Temple's bound with a proved gap for a 12-site piece of the triangular lattice in the Hubbard model

The sites, with one orbital each, lie on a triangular grid:

   1
 2   3   4   5   6
   7   8   9  10  11
                12

The 21 nearest-neighbour bonds are 1–2–3–4–5–6, 7–8–9–10–11–12, 1–3, 2–7, 3–7, 3–8, 4–8, 4–9, 5–9, 5–10, 6–10, 6–11 and 10–12. The Hamiltonian is H = −t Σ hᵢⱼ + U Σ nᵢ↑nᵢ↓, where hᵢⱼ = Σσ (c†ᵢσ cⱼσ + h.c.) hops along a bond. Here t = 1 and U = 3, so energies are in units of t.

With six electrons and total spin 0, this finite lattice model has 15,730 multiplets, with energies E₀ ≤ E₁ ≤ …. We bound E₀ from both sides, using only products of the Hamiltonian with vectors.

Bounds are rounded outwards: lower ones (including Temple's ρ) down, and upper ones (the mean energies) up. Differences and percentages come from the printed numbers.

Temple's inequality says that a state with mean energy m and variance σ² gives E₀ ≥ m − σ²/(ρ − m), provided that m < ρ ≤ E₁. It follows from ⟨(H − E₀)(H − ρ)⟩ ≥ 0. A Ritz value for E₁ is an upper bound, so it can't serve as ρ. But the repulsion is positive, so no level Eⱼ falls as U grows, and at U = 0 all are known. The one-electron levels are −3.7779, −3.0165, −1.7473, −0.6180, −0.1326, 0.2256, 0.7041, 1.1352, 1.4748, 1.6180, 2.0477 and 2.0867. Listing their occupations from the lowest up, the free singlets begin:

level | occupations | energy
E₀ | 222 | −17.0834
E₁ | 2211 | −15.9541
E₂ | 22101 | −15.4687
E₃ | 221001 | −15.1105
E₄ | 2202 | −14.8248
E₅ | 2121 | −14.6849

The free E₁ gives ρ = −15.955, but at U = 3 the best trial state has m = −15.304126, which is above it. So start from E₄ ≥ −14.825 and raise U in steps, with the start and the steps planned from the numerical low spectrum up to the final U. Eⱼ ≥ x means that at most j levels lie below x, so finding i of them in a window under x leaves at most j − i below the window, there and at all larger U. Residuals verify each value to 10⁻⁴ (0.3 s in all, without the planning).

U | known | eigenvalues found below that | conclusion
0.3 | E₄ ≥ −14.825 | −14.8523 | E₃ ≥ −14.853
0.85 | E₃ ≥ −14.853 | −14.85692 | E₂ ≥ −14.858
1.55 | E₂ ≥ −14.858 | −14.8693 | E₁ ≥ −14.870

So ρ = −14.870 is valid at U = 3, whereas such a chain from E₂ or E₃ is estimated to end near −15.49 or −15.15. The trial states are Lanczos vectors grown from the free ground singlet, which has Σ⟨nᵢ↑nᵢ↓⟩ = 2×0.03181 + 2×0.08289 + 2×0.09773 + 2×0.08584 + 2×0.05460 + 2×0.03782 = 0.78138, and so m ≈ −17.0834 + 3×0.78138. The tridiagonal matrix begins with −14.74, −5.76, −1.03, −1.22, 3.42 on its diagonal and 2.19, 3.29, 6.35, 6.85 beside it. Lehmann's bound is Temple's for the vector of the same Krylov space that makes it highest. Widths are shares of the 0.565 that m gains in all.

Lanczos steps | m ≥ E₀ | σ² | ρ − m | Temple | width | Lehmann | width
0 | −14.739 | 4.80 | −0.131 | no bound | – | no bound | –
1 | −15.245 | 0.548 | 0.375 | −16.71 | 259% | −16.59 | 238%
2 | −15.286 | 0.126 | 0.416 | −15.59 | 54% | −15.53 | 43%
3 | −15.2979 | 0.0481 | 0.4279 | −15.42 | 22% | −15.373 | 13%
4 | −15.301 | 0.0182 | 0.431 | −15.344 | 7.6% | −15.328 | 4.8%
6 | −15.30365 | 0.00285 | 0.43365 | −15.3103 | 1.2% | −15.3076 | 0.70%
8 | −15.30403 | 0.000563 | 0.43403 | −15.3054 | 0.24% | −15.30476 | 0.13%
10 | −15.304108 | 0.000108 | 0.434108 | −15.30436 | 0.045% | −15.30425 | 0.025%
12 | −15.304123 | 0.0000213 | 0.434123 | −15.304173 | 0.0088% | −15.304150 | 0.0048%
15 | −15.304126 | 0.0000014 | 0.434126 | −15.304130 | 0.00071% | −15.304128 | 0.00035%

Taking E₀ ≈ −15.304126, after two steps the upper bound is off by 0.018 and Temple's by 0.29. The inequality allows the admixed states to sit at ρ, 0.434 above E₀, while their typical excitation energy σ²/(m − E₀) is 0.126/0.018 ≈ 7.0. The numerical E₁ ≈ −14.128 in place of ρ would narrow Temple's last bracket by a factor of 2.71. Temple's last bound is −15.304130, and Lehmann's best gives −15.304128 ≤ E₀ ≤ −15.304126. This singlet is nondegenerate, with the next at least 0.434126 higher.